What does it cost to align the spins of Ho⁹⁺?

The holmium ion Ho⁹⁺ has 58 electrons and a fixed nucleus, with H = Σᵢ(−½∇ᵢ² − 67/rᵢ) + W (continuum, nonrelativistic, atomic units), where W sums 1/rᵢⱼ over 1653 pairs. Bound the lowest energy E(S) at total spin S = 0, 4, 9, 13, 17, 22, 24, 28 and 29, and compare it with the ground state's, E₀.

Bounds, including those on the percentage cost of full polarization, are rounded outwards (lower ones down, upper ones up). Gaps and percentages come from the printed numbers.

The Hartree–Fock determinant [Kr] 4d¹⁰ 4f⁸ 5s² 5p² ⁹G gives E₀ ≤ −12042. A multiplet of spin S or more has a component with 29 + S electrons up and 29 − S down, which fill levels separately. Without W, shell n holds n² of each at −2244.5/n²:

S | up, by shell | down, by shell | Σ 1/(2n²) | E(S) ≥
0 | 1 + 4 + 9 + 15 | 1 + 4 + 9 + 15 | 63/16 | −17676
4 | 1 + 4 + 9 + 16 + 3 | 1 + 4 + 9 + 11 | 3123/800 | −17524
9 | 1 + 4 + 9 + 16 + 8 | 1 + 4 + 9 + 6 | 1539/400 | −17272
13 | 1 + 4 + 9 + 16 + 12 | 1 + 4 + 9 + 2 | 1521/400 | −17070
17 | 1 + 4 + 9 + 16 + 16 | 1 + 4 + 7 | 1669/450 | −16650
22 | 1 + 4 + 9 + 16 + 21 | 1 + 4 + 2 | 1589/450 | −15852
24 | 1 + 4 + 9 + 16 + 23 | 1 + 4 | 173/50 | −15532
28 | 1 + 4 + 9 + 16 + 25 + 2 | 1 | 109/36 | −13592
29 | 1 + 4 + 9 + 16 + 25 + 3 | 0 | 61/24 | −11410

This already excludes S = 29 for the ground state. Smearing the 58 electrons to Gaussians of width s lowers their repulsion, and their difference from a screening charge (charges q shaped like exp(−r²/a²)) has a positive Coulomb energy. Dropping that square gives Onsager's inequality W ≥ Σᵢu(rᵢ) − D, with u(r) = maxₛ[Σq erf(r/√(a² + s²))/r − 1/(√(2π)s)] and D = ΣΣqq′/√(π(a² + a′²)). That leaves independent electrons, whose lowest levels we add up. In −½∇² − 67/r + u with no condition on the spin, (q, a) = (1.9, 0.023), (6.5, 0.068), (17.7, 0.18), (31.3, 0.54) gives D ≤ 4450.76 and, per electron, the lower bounds 1s² −1930.42, 2s² −318.52, 2p⁶ −305.45, 3s² −76.13, 3p⁶ −69.97, 3d¹⁰ −58.18, 4s² −19.75, 4p⁶ −17.21, 4d¹⁰ −12.56, 5s² −7.04, 4f¹⁰ −6.59, so E₀ ≥ −7832.80 − 4450.76 ≥ −12284.

Refitting the screening for each S, and taking a determinant of that spin, brackets each excitation energy:

S | determinant | E(S) ≤ | E(S) ≥ | E(S) − E₀
0 | [Kr] 4d¹⁰ 4f¹⁰ 5s² | −12042 | −12284 | 0 to 242
4 | [Kr] 4d¹⁰ 4f⁸ 5s² 5p² | −12042 | −12283 | 0 to 242
9 | [Kr] 4d⁷ 4f⁷ 5s 5p³ 5d⁴ | −12017 | −12252 | 0 to 267
13 | [Ar] 3d¹⁰ 4s² 4p⁴ 4d⁵ 4f⁷ 5s 5p³ 5d⁵ 5f² 6s | −11967 | −12196 | 0 to 317
17 | [Ar] 3d⁸ 4s 4p³ 4d⁵ 4f⁷ 5s 5p³ 5d⁵ 5f⁷ | −11813 | −12029 | 13 to 471
22 | [Ne] 3s² 3p⁴ 3d⁵ 4s 4p³ 4d⁵ 4f⁷ 5s 5p³ 5d⁵ 5f⁷ 6s 6p³ 6d | −11456 | −11649 | 393 to 828
24 | [Ne] 3s 3p³ 3d⁵ 4s 4p³ 4d⁵ 4f⁷ 5s 5p³ 5d⁵ 5f⁷ 6s 6p³ 6d³ | −11282 | −11464 | 578 to 1002
28 | 1s² 2s 2p³ 3s 3p³ 3d⁵ 4s 4p³ 4d⁵ 4f⁷ 5s 5p³ 5d⁵ 5f⁷ 5g³ 6s 6p³ 6d⁴ | −9908 | −10047 | 1995 to 2376
29 | 1s 2s 2p³ 3s 3p³ 3d⁵ 4s 4p³ 4d⁵ 4f⁷ 5s 5p³ 5d⁵ 5f⁷ 5g⁴ 6s 6p³ 6d⁴ | −7910 | −8024 | 4018 to 4374

Here are the certificates for four of these rows. For S = 13, (q, a) = (3.1, 0.029), (11.3, 0.1), (22.7, 0.28), (20.3, 0.87) and D ≤ 4146.03 (the unrounded sum of self-energies near 132, 509, 734, 189 and cross terms near 380, 282, 81.6, 973, 296, 569). For S = 17, (q, a) = (2.7, 0.027), (9.7, 0.09), (21.7, 0.26), (23.4, 0.88) and D ≤ 3921.16 (the unrounded sum of self-energies near 108, 417, 723, 248 and cross terms near 315, 253, 81.0, 863, 290, 624). For S = 24, (q, a) = (2.7, 0.027), (9.7, 0.09), (19.2, 0.3), (25.8, 0.96) and D ≤ 3401.75 (the unrounded sum of self-energies near 108, 417, 490, 277 and cross terms near 315, 194, 81.8, 671, 293, 556). For S = 29, (q, a) = (2.7, 0.043), (9.6, 0.14), (19.8, 0.38), (25.4, 0.97) and D ≤ 2799.42 (the unrounded sum of self-energies near 67.6, 263, 412, 265 and cross terms near 200, 158, 79.7, 530, 281, 545). Lower bounds on the filled levels:

subshell | S = 13 | S = 17 | S = 24 | S = 29
1s | 1↑ 1↓ −1937.66 | 1↑ 1↓ −1946.36 | 1↑ 1↓ −1967.76 | 1↑ −2040.26
2s | 1↑ 1↓ −325.38 | 1↑ 1↓ −333.09 | 1↑ 1↓ −352.43 | 1↑ −388.22
2p | 3↑ 3↓ −312.32 | 3↑ 3↓ −320.32 | 3↑ 3↓ −340.20 | 3↑ −381.45
3s | 1↑ 1↓ −82.52 | 1↑ 1↓ −87.57 | 1↑ −100.59 | 1↑ −114.45
3p | 3↑ 3↓ −76.40 | 3↑ 3↓ −81.65 | 3↑ −95.17 | 3↑ −110.50
3d | 5↑ 5↓ −64.70 | 5↑ 3↓ −70.45 | 5↑ −85.33 | 5↑ −102.70
4s | 1↑ 1↓ −24.69 | 1↑ −27.17 | 1↑ −33.25 | 1↑ −37.87
4p | 3↑ 1↓ −22.11 | 3↑ −24.60 | 3↑ −30.77 | 3↑ −35.75
4d | 5↑ −17.35 | 5↑ −19.87 | 5↑ −26.28 | 5↑ −31.62
4f | 7↑ −11.23 | 7↑ −13.75 | 7↑ −20.64 | 7↑ −25.74
5s | 1↑ −8.84 | 1↑ −9.60 | 1↑ −11.96 | 1↑ −13.27
5p | 3↑ −7.84 | 3↑ −8.55 | 3↑ −10.85 | 3↑ −12.22
5d | 5↑ −6.10 | 5↑ −6.72 | 5↑ −8.88 | 5↑ −10.22
5f | 2↑ −4.13 | 7↑ −4.57 | 7↑ −6.47 | 7↑ −7.48
5g | empty | empty | empty | 3↑ −4.26
6s | 1↑ −4.28 | empty | 1↑ −5.19 | 1↑ −5.54
6p | empty | empty | 3↑ −4.74 | 3↑ −5.09
6d | empty | empty | 3↑ −3.96 | 5↑ −4.27

So E(13) ≥ −8049.02 − 4146.03 ≥ −12196, E(17) ≥ −8106.87 − 3921.16 ≥ −12029, E(24) ≥ −8061.26 − 3401.75 ≥ −11464 and E(29) ≥ −5224.01 − 2799.42 ≥ −8024. As −12029 > −12042, every ground state of Ho⁹⁺ has S ≤ 16. S = 13 is not excluded: its determinant is 75 above the best one, but its gap is 229. Between neighbouring rows the bounds prove E(17) < E(22), E(24) < E(28) and E(28) < E(29).

Each gap, split by evaluating the steps in the determinant, against its exchange energy X (uncertified):

S | gap | smearing loss | dropped square | the rest | X | gap/X
0 | 242 | 105 | 135 | 2 | 251 | 0.96
4 | 241 | 104 | 133 | 4 | 251 | 0.96
9 | 235 | 102 | 131 | 2 | 250 | 0.94
13 | 229 | 98 | 128 | 3 | 248 | 0.92
17 | 216 | 92 | 121 | 3 | 244 | 0.89
22 | 193 | 82 | 108 | 3 | 234 | 0.82
24 | 182 | 76 | 104 | 2 | 233 | 0.78
28 | 139 | 56 | 81 | 2 | 214 | 0.65
29 | 114 | 41 | 71 | 2 | 198 | 0.58

From S = 0 to 29 the antiparallel pairs, which no Fermi hole keeps apart, go from 841 to 0, and the smearing loss from 42% to 21% of X. Full polarization costs between 33.3% and 35.7% of the total binding energy.